Casimir bounds for Fe₁₀Gd₂ as a 12-site fragment of the face-centred cubic lattice

Sites 1, 2, 3, 5, 6, 7, 8, 10, 11, 12 are Fe³⁺ (s = 5/2); sites 4, 9 are Gd³⁺ (s = 7/2). H = Σ J Sᵢ·Sⱼ over 27 bonds (model values, cm⁻¹):
J = 50 on 1–2, 2–3, 2–5, 2–6, 3–5, 3–8, 5–6, 5–7, 5–10, 6–8, 7–8, 7–11, 8–10, 8–11, 10–11, 11–12
J = 30 on 3–7, 5–8, 6–10
J = 1 on 2–4, 3–4, 4–6, 4–8, 5–9, 7–9, 9–10, 9–11
Bound E₀, the lowest of its 3.9×10⁹ energies, by splitting H into solvable pieces.

Bounds, including those in the coupled state's steps, are rounded outwards (lower ones down, upper ones up). Gaps, the slack and its shares come from the printed numbers.

If H is a sum of pieces, E₀ is at least the sum of their lowest eigenvalues. S(A) sums the spins on the sites A, so S(A)² = Σ s(s+1) + 2Σ Sᵢ·Sⱼ. Two such spins of sizes a and b, coupled to c (written a ⊗ b → c), have S(A)·S(B) = [c(c+1) − a(a+1) − b(b+1)]/2. Images are under the 4 symmetries generated by (3 6)(7 10) and (1 12)(2 11)(3 7)(4 9)(5 8)(6 10).

Minimizing each bond, E₀ ≥ −16×50×(5/2)×(5/2 + 1) − 8×(5/2)×(7/2 + 1) − 3×30×(5/2)×(5/2 + 1) = −7877.5. That would need S₅·S(2,3,6…10) = −6×8.75 − 11.25 = −63.75, below its minimum −48.75.

A star is a site with some of its neighbours. A linear program shares the couplings among stars:
  S₅·S(2,3,6…10) ≥ −(5/2)×(37/2 + 1) = −48.75; likewise S₈·S(3…7,10,11)
  14 S₅·S(3,6,7,8,10) ≥ −14×(5/2)×(25/2 + 1) = −472.5; likewise S₈·S(3,5,6,7,10)
  S₂·S(1,3,4,6) ≥ −(5/2)×(11 + 1) = −30; likewise S₁₁·S(7,9,10,12)
  49 S₂·S(1,3,5,6) ≥ −49×(5/2)×(10 + 1) = −1347.5; likewise S₁₁·S(7,8,10,12)
  S₃·S(4,5,7,8) ≥ −(5/2)×(11 + 1) = −30; likewise S₆·S(4,5,8,10), S₇·S(3,5,8,9) and S₁₀·S(5,6,8,9)
  20 S₅·S(3,6,7,10) ≥ −20×(5/2)×(10 + 1) = −550; likewise S₈·S(3,6,7,10)
  14 S₃·S(5,7,8) ≥ −14×(5/2)×(15/2 + 1) = −297.5; likewise S₆·S(5,8,10), S₇·S(3,5,8) and S₁₀·S(5,6,8)
Pairs in several pieces get their full J: 49 + 1 = 50 on 1–2, 2–3, 2–5; 20 + 2×14 + 2×1 = 50 on 3–5, 3–8; 2×14 + 2×1 = 30 on 3–7, 5–8 (and pairs equivalent by symmetry). So E₀ ≥ −2×48.75 − 2×472.5 − 2×30 − 2×1347.5 − 4×30 − 2×550 − 4×297.5 = −6207.5. No weights do better: ⟨Sᵢ·Sⱼ⟩ = −8.75 on 1–2, 2–4, 3–4, 4–8; −6.25 on 2–3, 2–5, 3–8, 5–8; −7.5 on 3–5, 3–7 (and images) obeys all such inequalities at this energy. But it makes S(3,5,7,8)² = 35 + 2×(−3×7.5 − 3×6.25) = −47.5, below its minimum 0.

Adding triangles and tetrahedra:
  10 S(3,5,7,8)² ≥ 0; likewise S(5,6,8,10)²
  24.5 S₂·S(1,3) ≥ −24.5×(5/2)×(5 + 1) = −367.5; likewise S₂·S(1,6), S₁₁·S(7,12) and S₁₁·S(10,12)
  0.25 S(2,3,4)² ≥ 0.25×(1/2)×(3/2) = 0.1875; likewise S(2,4,6)², S(7,9,11)² and S(9,10,11)²
  12.5 S(2,3,5)² ≥ 12.5×(1/2)×(3/2) = 9.375; likewise S(2,5,6)², S(7,8,11)² and S(8,10,11)²
  0.25 S(3,4,8)² ≥ 0.25×(1/2)×(3/2) = 0.1875; likewise S(4,6,8)², S(5,7,9)² and S(5,9,10)²
  2.5 S(3,5,7)² ≥ 2.5×(1/2)×(3/2) = 1.875; likewise S(3,7,8)², S(5,6,10)² and S(6,8,10)²
  24.5 S₅·S(7,10) ≥ −24.5×(5/2)×(5 + 1) = −367.5; likewise S₈·S(3,6)
  S₁·S₂ ≥ −(5/2)×(5/2 + 1) = −8.75; likewise S₁₁·S₁₂
  −10 S₅·S₈ ≥ −10×(5/2)×(5/2) = −62.5
Pairs in several pieces get their full J: 2×24.5 + 1 = 50 on 1–2; 25 + 24.5 + 0.5 = 50 on 2–3; 2×0.5 = 1 on 2–4, 3–4, 4–8; 2×25 = 50 on 2–5; 25 + 20 + 5 = 50 on 3–5; 20 + 2×5 = 30 on 3–7; 24.5 + 20 + 5 + 0.5 = 50 on 3–8; 2×20 − 10 = 30 on 5–8 (and pairs equivalent by symmetry). Subtract the squares' s(s+1) terms, 264×8.75 + 2×15.75 = 2341.5. So E₀ ≥ −4×367.5 + 4×0.1875 + 4×9.375 + 4×0.1875 + 4×1.875 − 2×367.5 − 2×8.75 − 62.5 − 2341.5 = −4580. Bicliques such as S(2,8)·S(3,4,5,6) gain nothing.

S(A)², S(B)² and S(A)·S(B) commute, so mixed pieces are solvable too, bonded or not:
  S(4,5)·S(2,3,6,8) + 3.7 S(2,3,6,8)² is least at 6 ⊗ 0 → 6: 0 + 3.7×0 = 0 [2 images]
  21.2 S₅·S(2,3,6,7,10) + 3.7 S(2,3,6,7,10)² is least at 5/2 ⊗ 13/2 → 4: 21.2×(−18.75) + 3.7×48.75 = −217.125 [2 images]
  −8.4 S₁·S(2,3,5,6) + 2.7 S(2,3,5,6)² is least at 5/2 ⊗ 3 → 11/2: −8.4×7.5 + 2.7×12 = −30.6 [2 images]
  29.8 S₂·S(1,3,5,6) + 4.2 S(1,3,5,6)² is least at 5/2 ⊗ 8 → 11/2: 29.8×(−22.5) + 4.2×72 = −368.1 [2 images]
  −7.4 S₂·S(5,7,8,10) + 6.9 S(5,7,8,10)² is least at 5/2 ⊗ 1 → 7/2: −7.4×2.5 + 6.9×2 = −4.7 [2 images]
  −7.4 S₃·S(5,6,10) + 3.8 S(5,6,10)² is least at 5/2 ⊗ 3/2 → 4: −7.4×3.75 + 3.8×3.75 = −13.5 [4 images]
  28.6 S₁·S₂ ≥ −28.6×(5/2)×(5/2 + 1) = −250.25; likewise S₁₁·S₁₂
  −35 S₃·S₆ ≥ −35×(5/2)×(5/2) = −218.75; likewise S₇·S₁₀
  0.4 S₅·S₈ ≥ −0.4×(5/2)×(5/2 + 1) = −3.5
Pairs in several pieces get their full J: 29.8 + 28.6 − 8.4 = 50 on 1–2; 8.4 − 8.4 = 0 on 1–3, 1–5; 29.8 + 2×7.4 + 5.4 = 50 on 2–3; 29.8 + 21.2 + 5.4 + 1 − 7.4 = 50 on 2–5; 7.4 − 7.4 = 0 on 2–7, 2–8; 21.2 + 13.8 + 8.4 + 7.6 + 5.4 + 1 − 7.4 = 50 on 3–5; 13.8 + 8.4 + 3×7.4 + 5.4 − 2×7.4 − 35 = 0 on 3–6; 2×7.6 + 2×7.4 = 30 on 3–7; 21.2 + 13.8 + 7.6 + 7.4 = 50 on 3–8; 2×7.4 − 2×7.4 = 0 on 3–10; 2×13.8 + 2×1 + 0.4 = 30 on 5–8 (and pairs equivalent by symmetry). Subtract the squares' s(s+1) terms, 222.6×8.75 = 1947.75. So E₀ ≥ −2×217.125 − 2×30.6 − 2×368.1 − 2×4.7 − 4×13.5 − 2×250.25 − 2×218.75 − 3.5 − 1947.75 = −4184.3.

Any state's mean energy bounds E₀ from above. A collinear state with 2, 5, 8, 11 down frustrates 2–5, 3–4, 3–7, 4–6, 5–8, 6–10, 7–9, 8–11, 9–10 and gives −14×312.5 − 4×8.75 + 4×8.75 + 3×187.5 + 2×312.5 = −3187.5. In a coupled state Sᵢ acts as gᵢS(A) (projection theorem), with g = 1 at first. Joining A to B adds the energy K times the product S(A)·S(B), where K = Σ J gᵢgⱼ over the bonds between them:
  Align S(1,3,6) to 15/2: g = 1/3.
  Align S(5,8) to 5: g = 1/2, inner bonds 30×6.25 = 187.5.
  Align S(7,10) to 5: g = 1/2.
  S₄ with S₉, 7/2 ⊗ 7/2 → 2: product (6 − 15.75 − 15.75)/2 = −12.75, K = 0, energy 0; g scales by 1/2 and 1/2.
  S(4,9) with S₁₁, 2 ⊗ 5/2 → 9/2: product (24.75 − 6 − 8.75)/2 = 5, K = 1×(1/2) = 0.5, energy 2.5; g scales by (6 + 5)/24.75 = 4/9 and 5/9.
  S(4,9,11) with S₁₂, 9/2 ⊗ 5/2 → 2: product (6 − 24.75 − 8.75)/2 = −13.75, K = 50×(5/9) = 250/9, energy −6875/18; g scales by (24.75 − 13.75)/6 = 11/6 and −5/6.
  S(1,3,6) with S₂, 15/2 ⊗ 5/2 → 5: product (30 − 63.75 − 8.75)/2 = −21.25, K = 3×50×(1/3) = 50, energy −1062.5; g scales by (63.75 − 21.25)/30 = 17/12 and −5/12.
  S(4,9,11,12) with S(7,10), 2 ⊗ 5 → 3: product (12 − 6 − 30)/2 = −12, K = 2×1×(11/27)×(1/2) + 2×50×(1/2)×(55/54) = 154/3, energy −616; g scales by (6 − 12)/12 = −1/2 and 3/2.
  S(1,2,3,6) with S(4,7,9,10,11,12), 5 ⊗ 3 → 8: product (72 − 30 − 12)/2 = 15, K = 1×(−5/12)×(−11/54) + 2×1×(−11/54)×(17/36) + 2×30×(17/36)×(3/4) < 21.1425, energy < 317.14; g scales by (30 + 15)/72 = 5/8 and 3/8.
  S(1,2,3,4,6,7,9,10,11,12) with S(5,8), 8 ⊗ 5 → 3: product (12 − 72 − 30)/2 = −45, K = 50×(−25/96)×(1/2) + 4×50×(85/288)×(1/2) + 2×1×(−11/144)×(1/2) + 4×50×(9/32)×(1/2) + 50×(−55/288)×(1/2) = 833/18, energy −2082.5.
So E₀ ≤ 187.5 + 2.5 − 6875/18 − 1062.5 − 616 + 317.14 − 2082.5 < −3635.8, with S = 3.

method | certified E₀ | relative gap to −3796.5
27 bonds | ≥ −7877.5 | 107%
+ 418 stars | ≥ −6207.5 | 64%
+ 22 triangles and tetrahedra | ≥ −4580.0 | 21%
+ 89 bicliques | ≥ −4580.0 | 21%
19 pieces as above | ≥ −4184.3 | 10%
best mixed pieces found on pairs, ≤ 6 connected sites, stars or bicliques (0.8 s) | ≥ −4042.9 | 6.5%
SDP, ⟨O†O⟩ ≥ 0 for O linear in the spins (27 moments, <0.1 s) | ≥ −4652.3 | 23%
SDP, O quadratic (726 moments, 0.9 s) | ≥ −3831.1 | 0.91%
collinear | ≤ −3187.5 | 16%
coupled | ≤ −3635.8 | 4.2%
matrix-product state (80 multiplets kept, S = 3, 7 s) | ≤ −3796.5 | 0

Uncertified ⟨Sᵢ·Sⱼ⟩, averaged over images, in the matrix-product state (coupled state in brackets): −7.40 (−7.36) on 1–2, −6.11 (−6.60) on 2–3, 3.81 (1.89) on 2–4, 0.55 (5.08) on 2–5, −6.71 (−1.94) on 3–4, −3.82 (−6.48) on 3–5, 2.62 (5.31) on 3–7, −7.02 (−6.48) on 3–8, 6.62 (1.72) on 4–8, 4.29 (6.25) on 5–8. The last split's slack, −3796.5 + 4184.3 = 387.8, divides among its pieces by how far their means in that state (from unrounded correlations) exceed their minima:
piece | mean | minimum | share with images
−7.4 S₂·S(5,7,8,10) + 6.9 S(5,7,8,10)² | 45 | −4.7 | 26%
28.6 S₁·S₂ | −212 | −250.25 | 20%
−8.4 S₁·S(2,3,5,6) + 2.7 S(2,3,5,6)² | 1 | −30.6 | 16%
−7.4 S₃·S(5,6,10) + 3.8 S(5,6,10)² | −0.4 | −13.5 | 14%
29.8 S₂·S(1,3,5,6) + 4.2 S(1,3,5,6)² | −348 | −368.1 | 10%
21.2 S₅·S(2,3,6,7,10) + 3.7 S(2,3,6,7,10)² | −202 | −217.125 | 8%
S(4,5)·S(2,3,6,8) + 3.7 S(2,3,6,8)² | 11 | 0 | 6%
0.4 S₅·S₈ | 1.7 | −3.5 | 1%
−35 S₃·S₆ | −218.5 | −218.75 | <0.5%
Rounding makes the shares total 101%.